Band minimum with Rashba spin–orbit coupling and a Zeeman term, in a rectangular lattice with plane group p2mm

A spin-½ particle in the infinite plane has H = p² + 0.6 p₁σy − 0.6 p₂σx + 0.2 σz + V, where p₁ and p₂ are the components of −i∇ along ∇x and across it (on the side of ∇y), and

V = 0.8 C₁ + 0.5 C₂
C₁ = cos x
C₂ = cos 2x cos y

The coordinates are the phases bᵢ·r of the cell's reciprocal basis, so ∇² = ∂x² + 1.5∂y², with energies in units of ħ²b₁²/2m. Reciprocal vectors G = (h, j) have integer entries, and |G|² = h² + 1.5j². Bound its least energy E₁ over all Bloch vectors.

Bounds are rounded outwards (lower ones down, upper ones up), and squared distances are rounded up. Percentages come from the printed numbers.

Term by term, V ≥ v = −(0.8×1 + 0.5×1) = −1.3. First bound E₀, the least energy of p² + V, whose eigenfunction is positive and so fully symmetric.

function | t = p² | mean square
f₁ = 1 | 0 | 1
f₂ = cos x | 1 | 1/2
f₃ = cos x cos y | 2.5 | 1/4
f₄ = cos 2x | 4 | 1/2
f₅ = cos 2x cos y | 5.5 | 1/4
f₆ = cos 3x cos y | 10.5 | 1/4

C₁f₁ = f₂
C₂f₁ = f₅
Vf₁ = 0.8 f₂ + 0.5 f₅
C₁f₂ = (1/2) f₁ + (1/2) f₄
C₂f₂ = (1/2) f₃ + (1/2) f₆
Vf₂ = 0.4 f₁ + 0.25 f₃ + 0.4 f₄ + 0.25 f₆

Orthogonal to f₁ and f₂, p² + V ≥ t + v ≥ 1.5 − 1.3 = 0.2. So E = −0.281 is a lower bound if the Schur complement of p² + V − E on f₁ and f₂ is nonnegative. Each other function lowers that by at most the product of its couplings over t + v − E, which leaves [[a, b], [b, c]], with
a = 0.281 − 0.0625/4.481 ≥ 0.267
c = 0.6405 − 0.015625/1.481 − 0.08/2.981 − 0.015625/9.481 ≥ 0.6014
b = 0.4
As a > 0 and ac ≥ b², E₀ ≥ −0.281. From above, f₁ + u f₂ has energy (0.8 u + 0.5 u²)/(1 + 0.5 u²), and u = −0.64 gives E₀ ≤ −0.254. More functions give −0.2747 ≤ E₀ ≤ −0.2746.

Without V the least energy is min [p² − √(0.36 p² + 0.04)] = −0.2, so E₁ ≥ −1.500. Multiplying the minimizing spinor plane wave by that eigenfunction gives E₁ ≤ E₀ − 0.2 ≤ −0.474. Completing squares, H = (p₁ + 0.3σy)² + (p₂ − 0.3σx)² − 0.18 + 0.2σz + V. A gauge field, even a matrix one, can't bring the kinetic energy below that of the spinor's modulus, so this diamagnetic inequality gives E₁ ≥ E₀ − 0.18 − 0.2 ≥ −0.655. Or give a share s of p² to the spin terms and the rest to V, and add the two parts' least energies. These rows include the best of s = 0.1, 0.2, …, 0.9:

s | spin part ≥ | lattice part ≥ | E₁ ≥
0.2 | −0.473 | −0.321 | −0.794
0.4 | −0.270 | −0.382 | −0.652
0.6 | −0.217 | −0.471 | −0.688

V's symmetries, with the spin turned to match and time reversed for each reflection, leave 1/4 of the zone, a quadrilateral with corners Γ = (0, 0), X = (1/2, 0), Y = (0, 1/2) and S = (1/2, 1/2). Keep 82 spinor waves, and use H ≥ p² − 0.6 |p| − 1.5 on the rest, with |p| ≥ |G| − max |k|, in a Schur complement at energy 0.7, to get a lower matrix. Cut the domain into cells, and let μ be the lower matrix's least eigenvalue at k, which is at most the lowest band there. For any point c, μ − |k − c|² is concave in k, so its least value at the corners bounds the whole cell. With rounded entries, eight triangles give E₁ ≥ −0.549:

corners | μ there | c | squared distance to c | least difference
Γ, (0, 1/4), (1/4, 1/4) | −0.522, −0.496, −0.492 | (0.1, 0.1) | 0.025, 0.044, 0.057 | −0.549
Γ, (1/4, 0), (1/8, 1/8) | −0.522, −0.520, −0.516 | (0.12, 0.01) | 0.015, 0.018, 0.020 | −0.538
(0, 1/4), Y, (1/4, 1/4) | −0.496, −0.374, −0.492 | (0.12, 0.25) | 0.015, 0.109, 0.017 | −0.511
(1/8, 1/8), (1/4, 0), (1/4, 1/4) | −0.516, −0.520, −0.492 | (0.24, 0.09) | 0.016, 0.013, 0.039 | −0.533
(1/4, 0), X, (1/4, 1/4) | −0.520, −0.517, −0.492 | (0.37, 0.09) | 0.027, 0.030, 0.053 | −0.547
(1/4, 1/4), Y, S | −0.492, −0.374, −0.360 | (0.24, 0.29) | 0.003, 0.124, 0.134 | −0.498
(1/4, 1/4), X, (1/2, 1/4) | −0.492, −0.517, −0.486 | (0.4, 0.1) | 0.057, 0.025, 0.044 | −0.549
(1/4, 1/4), (1/2, 1/4), S | −0.492, −0.486, −0.360 | (0.36, 0.25) | 0.013, 0.020, 0.114 | −0.506

Ritz's value at Γ gives E₁ ≤ −0.521123. The slack is the distance to the best upper bound, as a share of E₀ − E₁ ≈ 0.247. Now bisect the worst cell repeatedly, each half keeping its parent's bound if that is better. Here the corner values and distances aren't rounded.

method | E₁ ≥ | slack | time
diamagnetic | −0.655 | 54% | –
sharing, s = 0.4 | −0.652 | 53% | –
two triangles | −0.613 | 37% | 17 ms
eight triangles | −0.547 | 10% | 84 ms
30 triangles | −0.5232 | 0.84% | 0.3 s
120 triangles | −0.521181 | 0.023% | 1.4 s

So −0.521181 ≤ E₁ ≤ −0.521123. The spin terms gain between 1.23 and 1.24 times what they do without V. At other couplings:

spin–orbit terms times | E₀ − E₁ | without V | a near-best k
0.5 | [0.210, 0.211] | 0.200 | (0, 0)
1 | [0.246, 0.247] | 0.200 | (0, 0)
1.5 | [0.358, 0.359] | 0.252 | (0.50, 0.23)